Ground-state bootstrap of a double well coupled to three harmonic modes

On the whole of ℝ⁴, with ħ = 1, H = ½(p_x² + p_y² + p_z² + p_w²) + V and
  V = 0.25(x² − 3)² + 0.5(y − x²/4)² + 2(z − y)² + (w − z)².
Bound the ground energy E₀ on both sides.

Bounds, including derived ones, are rounded outwards (lower ones down, upper ones up). Widths and growth factors come from the printed numbers, and keep two significant digits.

Expanded, V = 0.28125x⁴ − 0.25x²y − 1.5x² + 2.5y² − 4yz + 3z² − 2zw + w² + 2.25. The ground state is invariant under x → −x. The partial derivatives of V are
  V_x = 1.125x³ − 0.5xy − 3x
  V_y = −0.25x² + 5y − 4z
  V_z = −4y + 6z − 2w
  V_w = −2z + 2w
Stationarity, ⟨[H, O]⟩ = 0, gives
  O = xp_x: ⟨p_x²⟩ = 1.125⟨x⁴⟩ − 0.5⟨x²y⟩ − 3⟨x²⟩
  O = yp_y: ⟨p_y²⟩ = −0.25⟨x²y⟩ + 5⟨y²⟩ − 4⟨yz⟩
  O = zp_z: ⟨p_z²⟩ = −4⟨yz⟩ + 6⟨z²⟩ − 2⟨zw⟩
  O = wp_w: ⟨p_w²⟩ = −2⟨zw⟩ + 2⟨w²⟩
  O = p_y: −0.25⟨x²⟩ + 5⟨y⟩ − 4⟨z⟩ = 0
  O = p_z: −4⟨y⟩ + 6⟨z⟩ − 2⟨w⟩ = 0
So E₀ = ⟨ε⟩, with ε = 0.84375x⁴ − 0.625x²y − 3x² + 5y² − 8yz + 6z² − 4zw + 2w² + 2.25.

Every state has ⟨O†O⟩ ≥ 0, and the ground state also has ⟨O†[H, O]⟩ ≥ 0, as O cannot lower its energy. For O = ∂_x + W, with a polynomial W, these are ⟨P⟩ ≥ 0 and ⟨N⟩ ≥ 0, where
  P = xV_x + W² − W_x, N = ½V_xx − 2WV_x + 0.5|∇W|², and likewise in the other variables.

From below:
  O = ∂_x + 0.2x: P₁ = 1.125x⁴ − 0.5x²y − 2.96x² − 0.2
  O = ∂_y + 1.9y − z − 0.2w − 0.2x²: P₂ = 0.04x⁴ − 1.01x²y + 0.4x²z + 0.08x²w + 8.61y² − 7.8yz − 0.76yw + z² + 0.4zw + 0.04w² − 1.9
  O = ∂_z − y + 2z − 0.6w − 0.1x²: P₃ = 0.01x⁴ + 0.2x²y − 0.4x²z + 0.12x²w + y² − 8yz + 1.2yw + 10z² − 4.4zw + 0.36w² − 2
  O = ∂_w − 0.2y − 0.6z + 1.2w − 0.1x²: P₄ = 0.01x⁴ + 0.04x²y + 0.12x²z − 0.24x²w + 0.04y² + 0.24yz − 0.48yw + 0.36z² − 3.44zw + 3.44w² − 1.2
  ε − 0.5P₁ − 0.5P₂ − 0.5P₃ − 0.5P₄ = 0.25125x⁴ + 0.01x²y − 0.06x²z + 0.02x²w − 1.52x² + 0.175y² − 0.22yz + 0.02yw + 0.32z² − 0.28zw + 0.08w² + 4.9
This equals 2.5 + vᵀGv, where the positive pivots of G's Gaussian elimination show that it is a sum of squares:
  v = (w, z, y, x², 1), G = [0.08, −0.14, 0.01, 0.01, 0; −0.14, 0.32, −0.11, −0.03, 0; 0.01, −0.11, 0.175, 0.005, 0; 0.01, −0.03, 0.005, 0.25125, −0.76; 0, 0, 0, −0.76, 2.4], pivots ≈ 0.080, 0.075, 0.060, 0.25, 0.049
Hence E₀ ≥ 2.5.

Give weight 1 to x and weight 2 to y, z, w and each momentum. Both conditions, for all O up to a total weight, and stationarity, for products of two such O, form a semidefinite program in the moments. Its least and greatest ⟨H⟩ bound E₀, and its duals are checked exactly. The width between the bounds is relative to the zero-point energy, E₀ − min V ≈ 3.81.

constraints | free moments | lower | upper | width | seconds
⟨V⟩ with position moments only | 14 | 0 | none | — | 0.02
weight 2, without ⟨O†[H, O]⟩ ≥ 0 | 8 | 2.72 | none | — | 0.03
weight 2 (10 operators) | 8 | 2.72 | 4.40 | 0.44 | 0.05
weight 3 (18 operators) | 24 | 3.68 | 4.37 | 0.18 | 0.1
weight 4 (54 operators) | 62 | 3.814550 | 3.8234 | 0.0023 | 2
weight 5 (90 operators) | 172 | 3.8146239 | 3.81462944 | 1.5×10⁻⁶ | 15

Trial states give E₀ ≤ 4.21 (Hartree product) and E₀ ≤ 3.814668 (26 oscillator states a variable). The bootstrap's upper bound passes the first at weight 4.

With constraints left out at weight 4, each bound's distance from the opposite end of the best interval, [3.8146239, 3.81462944], grows by the factor in brackets:

restriction | lower | upper
no product of two momenta | 3.779 (×450) | 3.906 (×10)
⟨O†O⟩ only without momenta | 2.78 (×13000) | 3.879 (×7.3)
⟨O†[H, O]⟩ ≥ 0 only to weight 3, stationarity kept | 3.759 (×700) | 4.13 (×36)
no O of weight 4 acts on x | 3.68 (×1700) | 4.37 (×63)
no O of weight 4 acts on w | 3.8120 (×33) | 3.854 (×4.5)

The same constraints bound other means. The further columns are uncertified.

mean of | certified at weight 4 | a loose optimum at weight 2, without ⟨O†[H, O]⟩ ≥ 0 | Hartree product state
y | [0.5795, 0.5876] | 0.76 | 0.58
z | [0.5795, 0.5876] | 0.76 | 0.58
w | [0.5795, 0.5876] | 0.76 | 0.58
x² | [2.318, 2.351] | 3.03 | 2.32
y² | [0.7524, 0.7617] | 0.97 | 0.56
z² | [0.7844, 0.7938] | 1.00 | 0.54
w² | [0.9288, 0.9382] | 1.15 | 0.69
x²y² | [1.926, 1.972] | not fixed | 1.29
zw | [0.6202, 0.6296] | 0.84 | 0.34

The covariance of x² and y² is in [0.135, 0.228], so they are correlated. O = x + 0.02xy + 0.02xz + 0.02xw − 0.09x³ has zero mean, ⟨O[H, O]⟩ ≤ 0.1645 and ⟨O²⟩ ≥ 1.3223, so E₁ − E₀ ≤ 0.125 (diagonalization gives 0.083). The variance of y is at least 0.407, so the dipole sum rule makes its polarizability at least 4 × 0.407² ≥ 0.662.